Choosing moments to bound the energy of a sawtooth ring of 3 triangles in the Hubbard model

The six sites have one orbital each, and the nine bonds are 1–2–3, 1–3, 1–4, 1–5, 2–4, 2–6, 3–5 and 3–6. The Hamiltonian is H = −t Σ hᵢⱼ + U Σ nᵢ↑nᵢ↓, where hᵢⱼ = Σσ (c†ᵢσ cⱼσ + h.c.) hops along a bond. Here t = 1 and U = 6, so energies are in units of t.

E₀ is the lowest energy of this finite lattice model with three electrons. Which of 11 families of constraints raise a lower bound on it most cheaply?

Bounds are rounded outwards (lower ones down, upper ones up), and in the table of candidates, shares between 1.5% and 2% are rounded down. Unless stated otherwise, gaps and percentages come from the printed numbers.

The one-electron levels are −3.236, −0.618 (twice), 1.236 and 1.618 (twice), so three free electrons leave an open shell, with one in the two orbitals at −0.618, at a total of −7.09. With the interaction, the best determinant found gives E₀ ≤ −5.3662, and a numerical eigenvector of spin 1/2 over 90 determinants gives E₀ ≤ −5.9432. Their difference, 0.5770, serves as the correlation energy.

A ground state chosen with total Sᶻ = ½ makes the matrix ⟨A†B⟩ positive semidefinite for A, B in any list of operators, and has ⟨A†(Σnᵢ − 3)⟩ = ⟨A†(Sᶻ − ½)⟩ = 0, so the least ⟨H⟩ under these conditions is a lower bound. The first list has 1, cᵢσ, nᵢ, nᵢ↑nᵢ↓, cᵢ↑cᵢ↓, the spins Sᵢ and their adjoints. Operators that lead to an impossible sector are set to annihilate the state. Averaging over the six permutations of the sites that preserve H leaves 52 unknown moments, and the bound is −7.0902, which up to rounding is no better than dropping the interaction. No state has the optimal moments found. They make site 1 empty, single and double with probabilities p₀ = 0.425, p₁ = 0.575 and p₂ = 0.000, for which Cauchy–Schwarz limits √(⟨h₁₂⟩² + ⟨h₁₃⟩² + ⟨h₁₄⟩² + ⟨h₁₅⟩²) to √(8p₁)(√p₀ + √p₂) = 1.40, yet they have √(0.873² + 0.873² + 0.745² + 0.745²) = 1.62.

At site 1 the equations of motion are
  [c₁↑, H] = −c₂↑ − c₃↑ − c₄↑ − c₅↑ + 6n₁↓c₁↑,
  [n₁↓c₁↑, H] = 6n₁↓c₁↑ − (n₁↓c₂↑ − S⁻₁c₂↓ + c†₂↓c₁↑c₁↓) − (n₁↓c₃↑ − S⁻₁c₃↓ + c†₃↓c₁↑c₁↓) − (n₁↓c₄↑ − S⁻₁c₄↓ + c†₄↓c₁↑c₁↓) − (n₁↓c₅↑ − S⁻₁c₅↓ + c†₅↓c₁↑c₁↓).
They suggest some of these 11 candidates, each taken together with adjoints, spin-rotated images and i ↔ j:
- Hubbard operators: nᵢ↓cᵢ↑ on the 6 sites
- hops: Σσ c†ᵢσ cⱼσ on the 9 bonds
- singlet pairs: cᵢ↑cⱼ↓ − cᵢ↓cⱼ↑ on the 9 bonds
- spin-dressed electrons: Sᶻᵢcⱼ↑ + S⁻ᵢcⱼ↓ on the 9 bonds
- charge-dressed electrons: nᵢcⱼ↑ on the 9 bonds
- pair-dressed holes: c†ⱼ↓cᵢ↑cᵢ↓ on the 9 bonds
- spin-3/2 operators: S⁺ᵢcⱼ↓ on the 9 bonds
- exchange operators: Sᵢ·Sⱼ on the 9 bonds
- distant spin dressings: Sᶻᵢcₖ↑ + S⁻ᵢcₖ↓ on the 6 pairs i, k two bonds apart
- distant pair dressings: c†ₖ↓cᵢ↑cᵢ↓ on the 6 pairs i, k two bonds apart
- three-site operators: the spin-½ parts of c†cc, one factor per site, on the 13 connected triples

Each round tries every candidate left. The table gives the share of the remaining gap that it closes, and in brackets the moments that it adds. Of those that close at least 2% and a third of the round's largest share, the best per added moment is kept. A row ends when its family is kept. We stop after six rounds. Figures for sets whose bounds aren't printed use unrounded values.

candidate | round 1 | round 2 | round 3 | round 4 | round 5 | round 6
Hubbard operators | 63% (20)
hops | 2% (43) | 0% (37) | 8% (35) | 5% (20) | 1.6% (20) | 9% (12)
singlet pairs | 3% (18) | 0% (15) | 1.6% (15) | 0% (15) | 0% (15) | 0% (10)
spin-dressed electrons | 0% (91) | 57% (101) | 61% (148)
charge-dressed electrons | <0.1% (85) | 32% (91) | 40% (142) | 39% (152) | 39% (180)
pair-dressed holes | 46% (75) | 28% (93) | 6% (139) | 19% (157) | 14% (183) | 43% (212)
spin-3/2 operators | 0% (136) | 23% (147) | 6% (198) | 50% (119)
exchange operators | 0% (26) | 0% (26) | 0.1% (25) | 1% (12) | 2% (12) | 4% (12)
distant spin dressings | 0% (51) | 55% (56)
distant pair dressings | 2% (41) | 26% (51) | 15% (71) | 16% (104) | 13% (128) | 44% (161)
three-site operators | 2% (606) | 57% (700) | 47% (850) | 84% (844) | 83% (911) | 98% (794)

round | added | moments | largest block | seconds for the kept set | E₀ ≥ | gap/correlation energy
1 | Hubbard operators | 72 | 11 | 0.03 | −6.3681 | 74%
2 | distant spin dressings | 128 | 15 | 0.1 | −6.1345 | 33%
3 | spin-dressed electrons | 276 | 24 | 0.3 | −6.0182 | 13%
4 | spin-3/2 operators | 395 | 33 | 1.1 | −5.9810 | 6.6%
5 | charge-dressed electrons | 575 | 42 | 1.8 | −5.9662 | 4.0%
6 | distant pair dressings | 736 | 49 | 2.9 | −5.9561 | 2.2%

The spin-dressed electrons work together with the Hubbard operators: they raise the bound by under 0.001 in round 1, but by 0.241 in round 2. Once the Hubbard operators are in, the gain from pair-dressed holes falls from 0.528 to 0.118. Leaving one family out of the final set multiplies its gap by 38 (Hubbard operators), 2.9 (distant spin dressings), 4.4 (spin-dressed electrons), 2.0 (spin-3/2 operators), 2.5 (charge-dressed electrons) and 1.78 (distant pair dressings).

Here are some uncertified moments of the optima found, beside the symmetry-averaged trial state's. Spin correlations are left out where the energy needn't fix them yet.

moment | round 1 | round 2 | round 6 | trial state
⟨n₁⟩ | 0.530 | 0.510 | 0.516 | 0.516
⟨n₄⟩ | 0.470 | 0.490 | 0.484 | 0.484
⟨n₁↑n₁↓⟩ | 0.013 | 0.015 | 0.025 | 0.026
⟨n₄↑n₄↓⟩ | 0.003 | 0.006 | 0.008 | 0.008
⟨h₁₂⟩ | 0.748 | 0.726 | 0.787 | 0.792
⟨h₁₄⟩ | 0.737 | 0.722 | 0.696 | 0.695
⟨S₁·S₂⟩ | – | – | −0.089 | −0.089
⟨S₁·S₄⟩ | – | – | −0.058 | −0.059

The mean occupations per one-electron orbital, each rounded on its own, are:

level | round 1 | round 2 | round 6 | trial state
−3.236 | 1.840 | 1.792 | 1.867 | 1.876
−0.618 | 0.578 | 0.596 | 0.518 | 0.512
1.236 | 0.002 | 0.003 | 0.023 | 0.023
1.618 | 0.001 | 0.007 | 0.037 | 0.039

With the multipliers checked in interval arithmetic, the families kept give −5.9561 ≤ E₀ ≤ −5.9432. For other values of U, here is the bracket with the first list and Hubbard operators, and the share of it that one more family closes.

U | −8 | −2 | 1 | 2 | 4 | 8 | 16
E₀ ≤ | −12.103 | −7.906 | −6.789 | −6.545 | −6.186 | −5.771 | −5.416
E₀ ≥ | −13.196 | −8.128 | −6.829 | −6.671 | −6.488 | −6.285 | −6.103
hops | 0.4% | 0% | 0% | 0% | 0% | 0% | 0%
singlet pairs | 0% | 0% | 0% | 0% | 0% | 0% | 0%
spin-dressed electrons | 28% | 43% | 53% | 56% | 57% | 57% | 57%
charge-dressed electrons | 48% | 44% | 24% | 27% | 32% | 33% | 35%
pair-dressed holes | 39% | 48% | 41% | 39% | 33% | 24% | 15%
spin-3/2 operators | 38% | 41% | 24% | 27% | 26% | 20% | 14%
exchange operators | 0% | 0% | 0% | 0% | 0% | 0% | 0%
distant spin dressings | 14% | 45% | 65% | 66% | 62% | 48% | 28%
distant pair dressings | 23% | 46% | 46% | 44% | 36% | 18% | 7%
three-site operators | 20% | 46% | 54% | 58% | 59% | 55% | 51%